Exact dimer ground states of a spin-(½, ½, ½, ½, 3/2) chain with two dimers and a lone spin per cell

Each cell n ∈ ℤ has spins aₙ, bₙ, cₙ, dₙ and fₙ of lengths ½, ½, ½, ½ and 3/2 (ħ = 1), in that order. With Tₙ = aₙ + bₙ and Uₙ = cₙ + dₙ,

H = D + λV, D = Σₙ [0.5 Tₙ² + 0.5 Uₙ²], V = Σₙ [fₙ·Tₙ + bₙ·Uₙ + aₙ₊₁·Uₙ].

Singlets on these dimers have energy 0. Bracket the range −λ₋ ≤ λ ≤ λ₊ in which no state is lower.

If C is a spin, or a sum of spins, outside a dimer of total spin T, and has length at most ℓ, then −r T²/2 ≤ C·T ≤ ℓ T²/2, with r = 1 for ℓ = ½ and ℓ + 1 otherwise, the triplet being the worst case. H ≥ 0 as long as each dimer's term in D pays for its terms in λV.

For λ > 0, the terms of V, grouped by dimer, obey fₙ·Tₙ ≥ −(5/2) Tₙ²/2 and (bₙ + aₙ₊₁)·Uₙ ≥ −2 Uₙ²/2, so λ₊ ≥ 2/5.

Any state with ⟨λV⟩ < 0 wins once |λ| > ⟨D⟩/|⟨V⟩|. As a product state that repeats every cell, couple f₁ with a₁ + b₁ (spin 1) to total spin ½, pointing up, so that, for example, ⟨a₁·f₁⟩ = −5/4, ⟨fᶻ₁⟩ = 5/6 and ⟨aᶻ₁⟩ = −1/6; couple c₁ with d₁ to a singlet, so that ⟨c₁·d₁⟩ = −3/4. Per cell this has ⟨D⟩ = 1 and ⟨V⟩ = −5/2, so λ₊ ≤ 2/5. So λ₊ = 2/5 exactly.

For λ < 0, the terms of −V, grouped by dimer, obey −fₙ·Tₙ ≥ −(3/2) Tₙ²/2 and −(bₙ + aₙ₊₁)·Uₙ ≥ −Uₙ²/2, so λ₋ ≥ 2/3.

As a product state that repeats every cell, couple c₁ with d₁ to a singlet, so that ⟨c₁·d₁⟩ = −3/4; point a₁, b₁, f₁ up. Per cell this has ⟨D⟩ = 1 and ⟨V⟩ = 3/2, so λ₋ ≤ 2/3. So λ₋ = 2/3 exactly.